Is there a bond in the 3dδg state of an electron and the charges 1.2 and 1.2?

An electron in ℝ³ has H = −½Δ − 1.2/r_A − 1.2/r_B in atomic units, with A and B fixed R apart. In ξ = (r_A+r_B)/R and η = (r_B−r_A)/R, the level that becomes 3d in the united atom, 3dδg, has axial angular momentum m = 2, no node in ξ and no node in η. With its energy E(R), does W = E + 1.44/R have a well, or dip under its limit at infinite R?

Bounds are rounded outwards (lower ones down, upper ones up), with R²E rounded down and distances after "good to" up. The percentage and the limit on t come from the printed numbers, and are rounded down.

At large R, 3dδg becomes the symmetric pair of n = 3 parabolic states with n₁ = 0, n₂ = 0, at −2/25. There W ≈ −2/25 + 6/(25R) + 30/R³ (uncertified), which repels at long range through the charges 1.2 and 0.2 of the fragments.

With E = −2p²/R², 2r_Ar_B(H−E) is the sum of X = −∂(ξ²−1)∂ + 4/(ξ²−1) + p²(ξ²−1) − 2.4Rξ on ξ > 1 and Y = −∂(1−η²)∂ + 4/(1−η²) + p²(1−η²) on |η| < 1. X's lowest eigenvalue α and Y's lowest β grow with p and cancel at the level, so 3dδg lies above a trial energy exactly when α + β > 0 there. On Laguerre and Legendre series, X and Y are diagonal plus a sum of squares. Dropping the squares beyond a cut gives exact floors under α and β, and zeroing the coefficients beyond it gives ceilings. At R = 16, cuts at N Laguerre and L Legendre terms of the right parity give:
N | L | W ≥ | W ≤ | above −2/25?
2 | 2 | −0.0931 | −0.0666 | undecided
2 | 3 | −0.0675 | −0.0669 | yes
3 | 4 | −0.0671 | −0.0670 | yes

By the virial theorem the product RE falls as R grows, with slope −⟨−½Δ⟩. So a floor under E at R keeps W ≥ −2/25 inwards as far as (RE + 1.44)/(−2/25). From R = 30:
E(30) ≥ −0.1197, so RW ≥ 30×(−0.1197) + 1.44 = −2.151, good to 26.9.
E(26.9) ≥ −0.1244, so RW ≥ 26.9×(−0.1244) + 1.44 = −1.90636, good to 23.9.
E(23.9) ≥ −0.131, so RW ≥ 23.9×(−0.131) + 1.44 = −1.6909, good to 21.2.
E(21.2) ≥ −0.138, so RW ≥ 21.2×(−0.138) + 1.44 = −1.4856, good to 18.6.
E(18.6) ≥ −0.146, so RW ≥ 18.6×(−0.146) + 1.44 = −1.2756, good to 16.
E(16) ≥ −0.158, so RW ≥ 16×(−0.158) + 1.44 = −1.088, good to 13.6.
E(13.6) ≥ −0.171, so RW ≥ 13.6×(−0.171) + 1.44 = −0.8856, good to 11.1.
E(11.1) ≥ −0.188, so RW ≥ 11.1×(−0.188) + 1.44 = −0.6468, good to 8.1.
E(8.1) ≥ −0.215, so RW ≥ 8.1×(−0.215) + 1.44 = −0.3015, good to 3.8.
E(3.8) ≥ −0.273, so RW ≥ 3.8×(−0.273) + 1.44 = 0.4026, which isn't negative.
These 10 steps (50 ms) prove W ≥ −2/25 for all R ≤ 30. They exclude neither a well above −2/25 nor one beyond 30. The 0.24/R alone would allow steps of 0.24/(2/25) ≈ 3; the first is 3.1, and the shortest but the last 2.4.

As the lowest level of its symmetry, 3dδg also has a concave R²E, since in lengths scaled by R it is the minimum of expectation values that are linear in R. So its chords are floors, and 4 of them (with coefficients shown rounded) do the same work:
0 to 5: R²E from 0 to −6.35, so W ≥ 0.17/R ≥ 0.03400
5 to 10: R²E from −6.35 to −19.66, so W ≥ 6.96/R² − 1.222/R ≥ −0.05260
10 to 20: R²E from −19.66 to −56.38, so W ≥ 17.06/R² − 2.232/R ≥ −0.07301
20 to 30: R²E from −56.38 to −107.66, so W ≥ 46.18/R² − 3.688/R ≥ −0.07364

At R = 16, E ≤ −0.15703 lies at least 0.077 under −2/25, which is at least 85.5% of the repulsion 1.44/16. Multiplying both charges by t and dividing R by t multiplies E by t² and the repulsion by t³, so 3dδg would dip under its limit for t < 0.855.